Dipole sum rules for the m = 0 state of planar hydrogen, and the bounds that they give

In atomic units and the continuum, H = −½∇² − 1/r in the plane, and ψ is its nodeless state with m = 0, of energy E = −2. The operator W = x + iy raises its angular momentum by 1. Let w be the weights of the normalized Wψ on the levels of H, continuum included, and ω their energies above E, in units of 2|E|. From the sums t_k = Σw/ωᵏ, bound J = Σwω/(ω² + ν²), this channel's part of the response at the imaginary frequency iν with ν = 1/3; and the weight C in the continuum. Bounds are rounded outwards. Widths are taken from the printed bounds; other table entries, intermediate steps and diagnostics use unrounded values.

With s = 2r, the reduced radial function of Wψ is g = s^(3/2) e⁻ˢ, with the moments ⟨s⁻²⟩ = 2/3, ⟨s⁻¹⟩ = 2/3, ⟨s⟩ = 2, ⟨s²⟩ = 5 and ⟨s³⟩ = 15. In its channel, K = (H − E)/(2|E|) acts as K sʲg = [(j + 1)sʲ⁻¹ − ½j(j + 2)sʲ⁻²]g. Its lowest levels are ω₁ = ½(1 − (1/3)²) = 4/9 and ω₂ = ½(1 − (1/5)²) = 12/25, and the continuum starts at ½. Since Kg = g/s, t₋₁ = 2/3 and t₋₂ = 2/3.

Inverse powers stay polynomial (Dalgarno–Lewis). Matching from the top power down gives K⁻¹g = (3/4 + s/2)g, K⁻²g = (17/16 + 17s/24 + s²/6)g and K⁻³g = (349/192 + 349s/288 + 49s²/144 + s³/24)g. So t₁ = 3/4 + 1 = 7/4, t₂ = ‖K⁻¹g‖²/‖g‖² = 9/16 + 3/2 + 5/4 = 53/16, and likewise t₃ = 1261/192, t₄ = 30917/2304 and t₅ = 773869/27648. All sums to t₁₈ take 28 ms in exact arithmetic. They are moments in u = 1/ω, which lies between 0 and 9/4. Gauss's rule with k free nodes matches 2k moments, and Radau's, with one more node fixed, matches 2k + 1. If a function's next derivative keeps one sign, so does the error of either.

J is the integral of v/(1 + v/9) over v = u², with weights wω whose moments are t₋₁, t₁, t₃, …; these rules are its Padé approximants. The mean is t₁/t₋₁ = 21/8, and the function is concave, so J ≤ (7/4)/(1 + 7/24) = 42/31 ≈ 1.355. The odd derivatives are positive, so a node at v = 0 gives a lower bound, with no use of the gap. The other node is t₃/t₁ = 1261/336, so J ≥ (7/4)/(1 + 1261/3024) = 5292/4285 ≈ 1.235.
k | last sum used | Radau | Gauss | width/J
1 | t₃ | 1.23 | 1.36 | 10%
2 | t₇ | 1.2509 | 1.2526 | 0.14%
3 | t₁₁ | 1.251094 | 1.251115 | 0.0017%
4 | t₁₅ | 1.25109681 | 1.25109704 | 1.8×10⁻⁵%
The closed-form spectrum gives J = 1.25110 to six digits (uncertified).

The continuum is u ≤ 2. Under the weights w, u has mean 7/4 and variance 53/16 − (7/4)² = 1/4. By Cantelli, C ≥ (1/4)²/(1/4 + (1/4)²) = 1/5 = 0.2. With k = 2, the rule that has a node at 2 puts the rounded weights 0.2423 at 0.8969, 0.7407 at 2.000 and 0.0170 at 3.020 (a node may lie outside the spectrum). Its weight below 2, without and with that node, encloses C (Chebyshev–Markov–Stieltjes). The width is that node's weight.
k | last sum used | lower | upper | width/C
1 | t₂ | 0.20 | 1.00 | 136%
2 | t₄ | 0.242 | 0.984 | 126%
3 | t₆ | 0.366 | 0.804 | 74%
4 | t₈ | 0.443 | 0.705 | 44%
5 | t₁₀ | 0.481 | 0.680 | 34%
6 | t₁₂ | 0.493 | 0.676 | 31%
The closed-form spectrum gives C = 0.589853 to six digits (uncertified).